Local energies of the spin-½ XY bond-alternating chain

Each cell n ∈ ℤ has spins aₙ and bₙ of length ½ (ħ = 1), and

H = Σₙ [−aˣₙbˣₙ − 0.75 aʸₙbʸₙ − 0.5 bˣₙaˣₙ₊₁ − 0.375 bʸₙaʸₙ₊₁].

Bound the ground-state energy per cell, e, by Barta's inequality with Jastrow functions.

Bounds are rounded outwards (lower ones down, upper ones and ⟨H⟩ up). Gaps come from the printed bounds.

No off-diagonal element in the z basis is positive. The ground state is then nonnegative, so for any ψ > 0, e is an average of the local energy Hψ/ψ per cell over configurations, and at least its minimum. A pattern lists the sites in the order a₁, b₁, a₂, … and repeats.

For ψ = 1 the local energy is −0.09375 on ↑↑, −0.65625 on ↑↓, −0.375 on ↑↑↑↓, −0.28125 on ↑↑↓↓, −0.46875 on ↑↓↓↑ and −0.53125 on ↑↓↑↓↓↑, and a search of all patterns finds nothing lower than −0.65625.

For ψ = Πₙ u^(2 aᶻₙbᶻₙ) v^(2 bᶻₙaᶻₙ₊₁), lowering aᶻₙ and lowering bᶻₙ multiplies ψ by v^(−2bᶻₙ₋₁ − 2aᶻₙ₊₁); lowering aᶻₙ and raising bᶻₙ, by v^(−2bᶻₙ₋₁ + 2aᶻₙ₊₁); lowering bᶻₙ and lowering aᶻₙ₊₁, by u^(−2aᶻₙ − 2bᶻₙ₊₁); lowering bᶻₙ and raising aᶻₙ₊₁, by u^(−2aᶻₙ + 2bᶻₙ₊₁) (with the values before the move).

pattern | local energy | at u = 7/10, v = 18/19
↑↑ | −0.03125u⁻² − 0.0625v⁻² | −0.1334
↑↓ | −0.4375v² − 0.21875u² | −0.4998
↑↑↑↓ | −0.375 | −0.3750
↑↑↓↓ | −0.21875u⁻² − 0.0625v² | −0.5025
↑↓↓↑ | −0.4375v⁻² − 0.03125u² | −0.5028
↑↓↑↓↓↑ | −7/24 − (7/48)v⁻² − 0.09375u² | −0.5001

Each piece of the local energy depends on at most four consecutive spins, so a configuration is a path through overlapping words, and the lowest is a cycle. The table shows a few, including the lowest from a search of them all, the pattern ↑↓↓↑, so e ≥ −0.5028.

A matrix-product state of bond dimension 32 gives e ≤ −0.4678. Each row below optimizes one factor for every product of z components of its type and of even degree. Distances count places in the order above. The factors printed above were simplified, so a row of the same type can do better. A gap is the distance to −0.4678 as a fraction of |e| ≈ 0.4678.

products | factors | e ≥ | gap | some lowest patterns | ⟨H⟩ in ψ | time
pairs, distance ≤ 1 | 2 | −0.502 | 7.3% | ↑↓, ↓↑, ↑↑↓↓ | −0.427 | 0.01 s
pairs, distance ≤ 2 | 4 | −0.496 | 6.0% | ↑↓, ↓↑, ↑↑↓↓ | −0.444 | 0.03 s
pairs, distance ≤ 3 | 6 | −0.484 | 3.5% | ↑↓, ↓↑, ↑↑↓↓ | −0.445 | 0.02 s
pairs, distance ≤ 4 | 8 | −0.484 | 3.5% | ↑↑, ↑↓, ↓↑ | −0.448 | 0.03 s
pairs, distance ≤ 5 | 10 | −0.482 | 3.0% | ↑↑, ↑↓, ↓↑ | −0.447 | 0.09 s
pairs, distance ≤ 6 | 12 | −0.482 | 3.0% | ↑↑, ↑↓, ↓↑ | not computed | 0.3 s
degree ≤ 4, distance ≤ 3 | 8 | −0.4772 | 2.0% | ↑↑, ↑↓, ↓↑ | −0.452 | 0.03 s
degree ≤ 4, distance ≤ 4 | 16 | −0.4757 | 1.7% | ↑↑, ↑↓, ↓↑ | −0.456 | 0.09 s

So local energies and that state give −0.4757 ≤ e ≤ −0.4678. The lower bound comes from the optimized factors of the row “degree ≤ 4, distance ≤ 4”, by a separate certificate that is not printed. For comparison, locally translation-invariant density matrices on eight spins give e ≥ −0.4705 (0.8 s), a gap of 0.0027, which is 2.9 times narrower than the 0.0079 of local energies. Altogether, with those density matrices, −0.4705 ≤ e ≤ −0.4678.